The mixture A₄B₂C in a one-dimensional trap, with contact forces

Four bosons A of mass 1, two bosons B of mass 1 and one particle C of mass 6 move in ℝ, each with p²/2m + ½mx² (ħ = ω = 1). A pair at distance r has V = 0.25δ(r) for AA, V = 0.25δ(r) for AB, V = −0.25δ(r) for AC, V = 0.25δ(r) for BB and V = −0.75δ(r) for BC. E is the ground-state energy.

Bounds, including those on the pairs' levels, are rounded outwards (lower ones down, upper ones up). The gap and percentages come from the printed numbers.

The total mass is 4 + 2 + 6 = 12. Post's identity makes H − 1/2 a sum of pair terms ½wp² + ½kr² + V, with k = mm′/12 and w = (m + m′)²/(12mm′). For gδ(r) the lowest level is η√(wk), where 2Γ(¾ − η/2)/Γ(¼ − η/2) = −γ and γ = g/(w³k)^¼.
pair | number | k | w | √(wk) | γ | η | level ≥
AA | 6 | 1/12 | 1/3 | 0.16667 | 1.06066 | 0.90838 | 0.1513
AB | 8 | 1/12 | 1/3 | 0.16667 | 1.06066 | 0.90838 | 0.1513
AC | 4 | 1/2 | 49/72 | 0.5833 | −0.3968 | 0.2378 | 0.1387
BB | 1 | 1/12 | 1/3 | 0.16667 | 1.06066 | 0.90838 | 0.1513
BC | 2 | 1/2 | 49/72 | 0.5833 | −1.19034 | −0.5808 | −0.3388
So E ≥ 0.5 + 6 × 0.1513 + 8 × 0.1513 + 4 × 0.1387 + 0.1513 − 2 × 0.3388 = 2.6467.

The internal kinetic energy of A₄ and B₂ can be reshared, since any normalized mix of pᵢ − P/N, pⱼ − P′/N′ and two species' relative momentum is conjugate to r, with P and P′ their total momenta. A share s from N bosons of total mass M gives like pairs w = 4s/M, and n unlike pairs √w = Σ√(s(N − 1)²/Mn) + √((M + M′)²/12MM′n). A gives 0.262 (was 1/3) to AA, 0.139 (was 1/6) to AB and 0.599 (was 1/2) to AC; B gives 0.088 (was 1/3) to AB, 0.067 (was 1/6) to BB and 0.845 (was 1/2) to BC (60 ms to optimize).
pair | w, rounded down | √(wk) | γ | η | level ≥
AA | 0.262 × 1 ≥ 0.26200 | 0.14776 | 1.2706 | 0.95760 | 0.1414
AB | [√(0.139 × 9/32) + √(0.088 × 1/16) + √(3/64)]² ≥ 0.23852 | 0.1410 | 1.3633 | 0.9772 | 0.1377
AC | [√(0.599 × 9/16) + √(25/288)]² ≥ 0.76578 | 0.6188 | −0.36318 | 0.2633 | 0.1629
BB | 0.067 × 2 ≥ 0.13400 | 0.1057 | 2.101 | 1.0973 | 0.1159
BC | [√(0.845 × 1/4) + √(2/9)]² ≥ 0.86680 | 0.6583 | −0.9928 | −0.3340 | −0.2199
Now E ≥ 0.5 + 6 × 0.1414 + 8 × 0.1377 + 4 × 0.1629 + 0.1159 − 2 × 0.2199 = 2.7777.

From above take exp(−½Σar²), with a = 0.044 for AA, 0.043 for AB, 0.57 for AC, 0.045 for BB and 0.9 for BC. A pair has ⟨r²⟩ = (1/2)R and ⟨δ⟩ = 1/√(πR), where R is its resistance in a network of conductances a. Modes within A have stiffness 4 × 0.044 + 2 × 0.043 + 1 × 0.57 = 0.832 and within B have stiffness 4 × 0.043 + 2 × 0.045 + 1 × 0.9 = 1.162. Energies are rounded up.
pair | R | (1/4)a(1/m + 1/m′) | (1/4)kR | ⟨V⟩ | all such pairs
AA | 2/0.832 ≈ 2.404 | 0.0220 | 0.0501 | 0.0910 | 0.9786
AB | (3/4)/0.832 + (1/2)/1.162 + 1/1.3499 ≈ 2.073 | 0.0215 | 0.0432 | 0.0980 | 1.3016
AC | (3/4)/0.832 + 1/2.569 ≈ 1.291 | 0.1663 | 0.1614 | −0.1241 | 0.8144
BB | 2/1.162 ≈ 1.721 | 0.0225 | 0.0359 | 0.1076 | 0.1660
BC | (1/2)/1.162 + 1/2.099 ≈ 0.9067 | 0.2625 | 0.1134 | −0.4443 | −0.1368
With the centre of mass, E ≤ 3.6238.

So 2.7777 ≤ E ≤ 3.6238. The gap 0.8461 is 30% of the trial state's Σ|⟨V⟩| = 2.82, and resharing closed 13% of Post's. Gaussians of the unrounded widths overshoot the reshared levels by totals of 0.1617 for AA, 0.2582 for AB, 0.0909 for AC, 0.0470 for BB and 0.2560 for BC, leaving 0.0323 for the trial state's extra kinetic energy and rounding. Whether E is above the free 3.5 stays open.

Changing only AB gives:
V for AB | A's share to AB | Post | reshared | upper
−0.25δ(r) | 0.38 | 0.881 | 1.059 | 1.903
0.125δ(r) | 0.103 | 2.429 | 2.580 | 3.221
0.5δ(r) | 0.206 | 2.902 | 3.006 | 4.375